Weighted clusters for the spin-1 Heisenberg model with single-ion anisotropy on a 3/8-depleted simple cubic lattice, J = (1, 1, 1), Δ = 1, D = 1

Spins 1 sit on an infinite simple cubic lattice with 3/8 of its sites removed. Its 3D cell has five sites (A1, A2, B1, B2, C), and A2(1,0,0) is A2 shifted by (1,0,0) cells. Each cell's eight bonds form three symmetry classes:
class 1, J₁ = 1: A1–A2, A1–A2(1,0,0), A1–A2(0,1,0), A1–A2(1,1,0) (making sheets)
class 2, J₂ = 1: A1–B1, A2–B2(0,0,1) (making dimers)
class 3, J₃ = 1: B1–C, B2–C (making three-site paths)
H = Σ J (SˣᵢSˣⱼ + SʸᵢSʸⱼ + Δ SᶻᵢSᶻⱼ) + D Σ (Sᶻᵢ)² counts each bond once, with Δ = 1, D = 1 and ħ = 1. Bound the ground-state energy per site, e.

Bounds are rounded outwards (lower ones down, upper ones up). Gaps and percentages come from the printed numbers.

Let t₁, t₂, t₃ be the means of ⟨SˣSˣ + SʸSʸ⟩ over each class, z₁, z₂, z₃ those of ⟨SᶻSᶻ⟩ over each class and q(A), q(B), q(C) those of ⟨(Sᶻ)²⟩ over each letter's sites. Then e = 0.8 t₁ + 0.4 t₂ + 0.4 t₃ + 0.8 z₁ + 0.4 z₂ + 0.4 z₃ + 0.4 q(A) + 0.4 q(B) + 0.2 q(C). One bond splits by its total Sᶻ, with levels −2, 1, −1, −1, 1, 1. (Sᶻ)² is 0 or 1. Term by term, e ≥ −(8/5) × 2 = −3.2000.

Any state bounds e from above. These repeat a unit along the given cell vectors, perhaps with commuting or disjoint gates on top, so that interval arithmetic can evaluate them on the infinite lattice.
optimized unit | repeated by | e ≤
ten unentangled spins | (1,1,2) (1,0,0) (0,1,0) | −1.1473
one 10-site cluster | (1,1,2) (1,0,0) (0,1,0) | −1.3157
two 10-site clusters joined by six 3-site gates | (1,1,2) (1,1,0) (1,−1,0) | −1.3739

For Anderson's cluster bound, spread one cell's total couplings, 4 for t₁, 2 for t₂, 2 for t₃, 4 for z₁, 2 for z₂, 2 for z₃, 2 for q(A), 2 for q(B) and 1 for q(C), over the matching terms in a cluster, to make an operator W. Averaged over its symmetry copies, ⟨W⟩ = 5e in the ground state, so e ≥ λ/5 for its lowest eigenvalue λ. The weights can be tuned, and other terms added with weights that cancel over equivalent places, since neither changes that average. These are three of 9 clusters tried with tuned weights, each the best trade-off of bound and simplicity in its size range:
I, A1 with its five neighbours and one further site: A1, B1, C, A2, A2(1,0,0), A2(0,1,0), A2(1,1,0)
II, A1 with its five neighbours and two further sites: A1, B1, C, B2, A2, A2(1,0,0), A2(0,1,0), A2(1,1,0)
III, A1 with its five neighbours and three further sites: A1, B1, C, B2, A2(0,0,−1), A2, A2(1,0,0), A2(0,1,0), A2(1,1,0)

The table has certified lower bounds on e, with the number of free weights in brackets. The gap is from a row's best bound to the best trial state's energy, relative to 2.0406, that state's depth below the infinite-temperature energy 2/3.
cluster | sites | bonds by class | equal weights | tuned weights | added pair terms | added three-site terms | gap | seconds
I | 7 | 4+1+1 | −1.5767 | −1.5429 (1) | none free | none free | 8.3% | 0.5
II | 8 | 4+1+2 | −1.5487 | −1.4910 (4) | −1.4910 (5) | not run | 5.7% | 1
III | 9 | 4+2+2 | −1.5619 | −1.4876 (7) | −1.4867 (15) | not run | 5.5% | 6
On III, tuned weights close 40% of the gap from −1.5619 and added pair terms 0.48%.

Number the sites of III from 1 to 9. Each row's terms share its weight evenly.
for | terms | equal weight | mean in a ground state of that W | tuned weight
t₁ | 1–6, 1–7, 1–8, 1–9 | 4 | −1.080 | 4
t₂ | 1–2 | 1 | −0.914 | 1.97
t₂ | 4–5 | 1 | −1.256 | 0.03
t₃ | 2–3 | 1 | −1.137 | 1.44
t₃ | 3–4 | 1 | −0.997 | 0.56
z₁ | 1–6, 1–7, 1–8, 1–9 | 4 | −0.120 | 4
z₂ | 1–2 | 1 | −0.106 | 1.82
z₂ | 4–5 | 1 | −0.320 | 0.18
z₃ | 2–3 | 1 | −0.216 | 1.16
z₃ | 3–4 | 1 | −0.185 | 0.84
q(A) | 1 | 1/3 | 0.532 | 2.06
q(A) | 5 | 1/3 | 0.444 | 0
q(A) | 6, 7, 8, 9 | 4/3 | 0.374 | −0.06
q(B) | 2 | 1 | 0.403 | 1.66
q(B) | 4 | 1 | 0.471 | 0.34
q(C) | 3 | 1 | 0.423 | 1
Equal weights let t₂ be −1.256 on 4–5 but −0.914 on the equivalent 1–2. Tuning gives these two terms the weights 0.030 and 2.0, and both means become −1.046 in a mixture of the tuned W's lowest states. For total Sᶻ = 0, 1, 2, 3, 4, W's lowest levels are −7.4377, −7.4354, −7.3672, −7.2000, −6.8950, and no other sector goes below the least of them. With these rounded weights, interval Cholesky factorization proves W ≥ −7.4378, so e ≥ −1.4876.

That optimum still tells apart operators that the lattice makes equivalent. Added terms equalize the set below, the best of up to four tried, using one of the eight further free weights.
added terms | mean beforehand | weight
Sᶻ₁Sᶻ₄ | −0.001 | 0.3
Sᶻ₂Sᶻ₅ | −0.032 | −0.3
The 16 earlier weights are now 4, 1.85, 0.15, 1.72, 0.28, 4, 2.07, −0.07, 0.59, 1.41, 2.1, −0.06, −0.04, 1.56, 0.44, 1. With this rounding, W ≥ −7.4335, so e ≥ −1.4867, a gain of 0.0009.

So −1.4867 ≤ e ≤ −1.3739, which is 0.2266 to 0.3394 below the unentangled state's −1.1473.
uncertified mean | optimum of cluster III | best trial state | difference × coefficient in e
t₁ | −1.0532 | −0.9734 | 0.0638
t₂ | −1.0482 | −1.0117 | 0.0146
t₃ | −1.1184 | −1.1218 | −0.0014
z₁ | −0.0972 | −0.0727 | 0.0196
z₂ | −0.1495 | −0.1221 | 0.0110
z₃ | −0.2016 | −0.1950 | 0.0026
q(A) | 0.4675 | 0.4747 | 0.0029
q(B) | 0.4155 | 0.4163 | 0.0003
q(C) | 0.4374 | 0.4341 | −0.0007
The last column adds up to 0.1127, which differs from cluster III's gap of 0.1128 owing to rounding.

Retuning cluster I, without added terms, at other values of D gives these bounds, beside some of its uncertified means:
D | e ≥ | q(A) | q(B) | q(C)
0.25 | −1.9160 | 0.52 | 0.58 | 0.57
0.5 | −1.7836 | 0.49 | 0.53 | 0.52
0.75 | −1.6593 | 0.48 | 0.49 | 0.47
1.25 | −1.4342 | 0.45 | 0.41 | 0.38
1.5 | −1.3331 | 0.43 | 0.37 | 0.34
2 | −1.1526 | 0.40 | 0.30 | 0.26
Used as a trial state at another D, the original ground state has energy e + (0.4 q(A) + 0.4 q(B) + 0.2 q(C))(D − 1), which can't be below that row's bound. Since e ≤ −1.3739, D = 2 gives 0.4 q(A) + 0.4 q(B) + 0.2 q(C) ≥ (−1.1526 + 1.3739)/1 ≥ 0.221 and D = 0.25 gives 0.4 q(A) + 0.4 q(B) + 0.2 q(C) ≤ (−1.9160 + 1.3739)/(−0.75) ≤ 0.723.